Counting the levels of SN²²⁺ under −200/9 at R = 1.2

An electron in ℝ³ has H = −½Δ − 16/r_A − 7/r_B in atomic units, with A and B fixed 1.2 apart. How many states, not counting spin, lie below E = −200/9?

Intervals for energies are rounded outwards (lower ends down, upper ends up). The percentage comes from the printed numbers.

The united atom, of charge 23, has n < 69/20 there, or 1 + 4 + 9 = 14 states. The classical phase space holds 8.81. None of this is a proof.

With ξ = (r_A+r_B)/1.2, η = (r_B−r_A)/1.2 and axial angular momentum ±m, 2r_Ar_B(H + 200/9) splits into
X = −∂(ξ²−1)∂ + m²/(ξ²−1) + 16(ξ²−1) − 27.6ξ and Y = −∂(1−η²)∂ + m²/(1−η²) + 16(1−η²) − 10.8η.
Its positive prefactor keeps the number of negative directions, so each pair of eigenvalues with αᵢ + βⱼ < 0 is one level under −200/9, whose united-atom name has l = j+m and n = i+l+1. On Laguerre and Legendre series X and Y are diagonal plus squares. Dropping all squares gives αᵢ ≥ 8(2i+m+1) − m²/4 − 36.0525 and βⱼ ≥ l(l+1) − 10.8. Keeping the squares among the first N and L coefficients raises these floors, and setting the other coefficients to zero gives ceilings. That brackets the number of levels at each m:
N | L | m=0 | m=1 | m≥2 | states | time
0 | 0 | 0–14 | 0–8 | 0–5 | 0–40 | 1 ms
2 | 3 | 4–11 | 1–4 | 0–1 | 6–21 | 5 ms
3 | 5 | 4–7 | 1–2 | 0 | 6–11 | 5 ms
4 | 7 | 5 | 1 | 0 | 7 | 4 ms

Here are the eigenvalues, each certified to a unit in its last place, and the last β with which each α has a negative sum. All of them grow with m, so the first empty m ends the list.
m = 0: α = −22.5, −9.0, 8.5, …; β = −2.5, 12.1, 15.9, 21.7, 28.9, …. −22.5 pairs up to 21.7 (1sσ to 4fσ); −9.0 pairs up to −2.5 (2sσ).
m = 1: α = −17.0, −1.1, …; β = 5.9, 17.6, …. −17.0 pairs up to 5.9 (2pπ).
m = 2: α = −11.1, …; β = 14.4, …. No sum is negative.
That makes exactly 5 + 2×(1) = 7 states.

Compared with the united atom, 4fσ has sunk below −200/9 while 3sσ, 3pσ, 3pπ, 3dπ and 3dδ have risen above −200/9. The last level in is 4fσ, in [−23.34, −23.33], and the first out is 3dπ, in [−21.63, −21.62]. Phase space was 26% too high.

At R = 0.6, X's last terms become 4(ξ²−1) − 13.8ξ, and Y's 4(1−η²) − 5.4η.
m = 0: α = −13.3, −7.0, 2.7, …; β = −1.1, 5.4, 8.5, 14.3, …. −13.3 pairs up to 8.5 (1sσ to 3dσ); −7.0 pairs up to 5.4 (2sσ, 3pσ).
m = 1: α = −11.6, −3.0, …; β = 3.4, 8.8, 14.4, …. −11.6 pairs up to 8.8 (2pπ, 3dπ).
m = 2: α = −9.5, 0.8, …; β = 8.6, 14.7, …. −9.5 pairs up to 8.6 (3dδ).
m = 3: α = −7.1, …; β = 15.1, …. No sum is negative.
That makes exactly 5 + 2×(2 + 1) = 11 states. From R = 1.2, the list gains 3dδ, 3dπ and 3pσ but loses 4fσ.

At R = 2.4, X's last terms become 64(ξ²−1) − 55.2ξ, and Y's 64(1−η²) − 21.6η.
m = 0: α = −41.9, −12.6, 20.8, …; β = −5.3, 25.4, 35.0, 51.0, …. −41.9 pairs up to 35.0 (1sσ to 3dσ); −12.6 pairs up to −5.3 (2sσ).
m = 1: α = −28.3, 3.1, …; β = 11.1, 39.5, …. −28.3 pairs up to 11.1 (2pπ).
m = 2: α = −14.6, …; β = 27.5, …. No sum is negative.
That makes exactly 4 + 2×(1) = 6 states. From R = 1.2, the list loses 4fσ.